Building the Kantorovich potential of six electrons on 11 sites of a face-centred cubic lattice

A finite lattice model has six electrons, at most one per site. With coordinates in units of 1/√2, the sites are A (2,2,0), B (3,0,1), C (2,1,1), D (0,0,2), E (2,0,2), F (1,1,2), G (3,1,2), H (2,2,2), J (3,0,3), K (2,1,3), L (2,0,4). The Coulomb pair energy 100/r is rounded to w = 100, 71, 58, 50, 45, 41, 38, 32 at squared distances r² = 1, 2, 3, 4, 5, 6, 7, 10. The mean occupations are ρ = A 0.3, B 0.6, C 0.6, D 0.4, E 0.9, F 0.6, G 0.6, H 0.4, J 0.6, K 0.6, L 0.4. A plan is a mixture of configurations (lists of occupied sites) with these means, and V is the least mean repulsion of any plan. No quantum state with these occupations has less.

The pair energies are
   B   C  D   E   F   G   H   J   K   L
A 58 100 41  50  58  58  71  38  45  32
B    100 45 100  58 100  58  71  58  45
C        58 100 100 100 100  58  71  45
D            71 100  45  50  45  58  50
E               100 100  71 100 100  71
F                    71 100  58 100  58
G                       100 100 100  58
H                            58 100  50
J                               100 100
K                                   100

Given any potential u on the sites, call a configuration's repulsion minus its sum of u its net energy. If c is the lowest of the 462 net energies, averaging gives V ≥ c + Σ u_i ρ_i. Start from the Fermi–Amaldi potential, 5/6 of Σ_{j≠i} w_ij ρ_j, rounded: u = A 264, B 332, C 382, D 272, E 384, F 369, G 393, H 362, J 346, K 387, L 298. The lowest is ABDHJK, with c = 896 − 264 − 332 − 272 − 362 − 346 − 387 = −1067, so V ≥ −1067 + 2123 = 1056.

If every lowest configuration has at most k electrons in a set S, but ρ(S) > k, raising u on S by δ gains δ(ρ(S) − k), until a fuller configuration ties. Each step scans many sets for an S with a large gain. It lists the configurations that are lowest, then one that ties with them soonest and its present net energy.
1. S = CEFGJK has ρ = 3.9 but gets 2 from ABDHJK. BCDHJK has 3 there, at 1030 − 332 − 382 − 272 − 362 − 346 − 387 = −1051, so δ = 16. Now u = (264, 332, 398, 272, 400, 385, 409, 362, 362, 403, 298), c = −1099, V ≥ 1086.4.
2. S = CEFGHK has ρ = 3.7 but gets at most 3 from ABDHJK, BCDHJK. AEFGHL has 4 there, at 1048 − 264 − 400 − 385 − 409 − 362 − 298 = −1070, so δ = 29. Now u = (264, 332, 427, 272, 429, 414, 438, 391, 362, 432, 298), c = −1186, V ≥ 1106.7.
3. S = BE has ρ = 1.5 but gets 1 from AEFGHL, BCDHJK, CDEGHL. BEFGHL has 2 there, at 1140 − 332 − 429 − 414 − 438 − 391 − 298 = −1162, so δ = 24. Now u = (264, 356, 427, 272, 453, 414, 438, 391, 362, 432, 298), c = −1210, V ≥ 1118.7.
4. S = CEFJ has ρ = 2.7 but gets 2 from AEFGHL, BCDHJK, BEFGHL, CDEGHL. CDEHJK has 3 there, at 1140 − 427 − 272 − 453 − 391 − 362 − 432 = −1197, so δ = 13. Now u = (264, 356, 440, 272, 466, 427, 438, 391, 375, 432, 298), c = −1236, V ≥ 1127.8.
5. S = ABCEFGJK has ρ = 4.8 but gets at most 4 from AEFGHL, BCDHJK, BEFGHL, CDEGHL, CDEHJK, CEFGHL. ABEFGL has 5 there, at 1017 − 264 − 356 − 466 − 427 − 438 − 298 = −1232, so δ = 4. Now u = (268, 360, 444, 272, 470, 431, 442, 391, 379, 436, 298), c = −1252, V ≥ 1131.
6. S = BCEGJ has ρ = 3.3 but gets at most 3 from ABEFGL, ACEFGL, AEFGHL, BCDHJK, BEFGHL, CDEHJK, CEFGHL. BCFGJK has 4 there, at 1245 − 360 − 444 − 431 − 442 − 379 − 436 = −1247, so δ = 5. Now u = (268, 365, 449, 272, 475, 431, 447, 391, 384, 436, 298), c = −1267, V ≥ 1132.5.
7. S = BDEGJKL has ρ = 4.1 but gets at most 4 from ABEFGL, ACEFGL, BCDHJK, BCFGJK, BEFGHL, CDEHJK, CEFGHL. CDEGJK has 5 there, at 1206 − 449 − 272 − 475 − 447 − 384 − 436 = −1257, so δ = 10. Now u = (268, 375, 449, 282, 485, 431, 457, 391, 394, 446, 308), c = −1307, V ≥ 1133.5.
8. S = BCE has ρ = 2.1 but gets 2 from ABEFGL, BCDHJK, BCFGJK, BEFGHL, CDEGJK, CDEHJK. BCEFJK has 3 there, at 1274 − 375 − 449 − 485 − 431 − 394 − 446 = −1306, so δ = 1. Now u = (268, 376, 450, 282, 486, 431, 457, 391, 394, 446, 308), c = −1309, V ≥ 1133.6.

The lowest configurations can now be mixed into ρ, and such a plan attains the bound:
probability | configuration | repulsion | sum of u
0.3 | ABEFGL | 1017 | 2326
0.3 | CDEHJK | 1140 | 2449
0.1 | BCEFJK | 1274 | 2583
0.1 | BCFGJK | 1245 | 2554
0.1 | BEFGHL | 1140 | 2449
0.1 | CDEGJK | 1206 | 2515
Hence V = 0.3·1017 + 0.3·1140 + 0.1·1274 + 0.1·1245 + 0.1·1140 + 0.1·1206 = 1133.6, which is 139.84 below the mean field, Σ_{i<j} w_ij ρ_i ρ_j = 1273.44. Relative to that 139.84, the gap was 55% initially, 19% after step 2, 4.1% after step 4, 0.79% after step 6 and 0.072% after step 7.

An error in the potential leaves the bound valid, at this price:
change | a lowest configuration | change in c | change in Σ u_i ρ_i | loss
u_E + 5 | ABEFGL | −5 | 4.5 | 0.5
u_E − 5 | BCDHJK | 0 | −4.5 | 4.5
u_C + 5 | BCDHJK | −5 | 3 | 2
u_C − 5 | ABEFGL | 0 | −3 | 3
u_G + 5 | ABEFGL | −5 | 3 | 2
u_G − 5 | BCDHJK | 0 | −3 | 3
u_K + 5 | BCDHJK | −5 | 3 | 2
u_K − 5 | ABEFGL | 0 | −3 | 3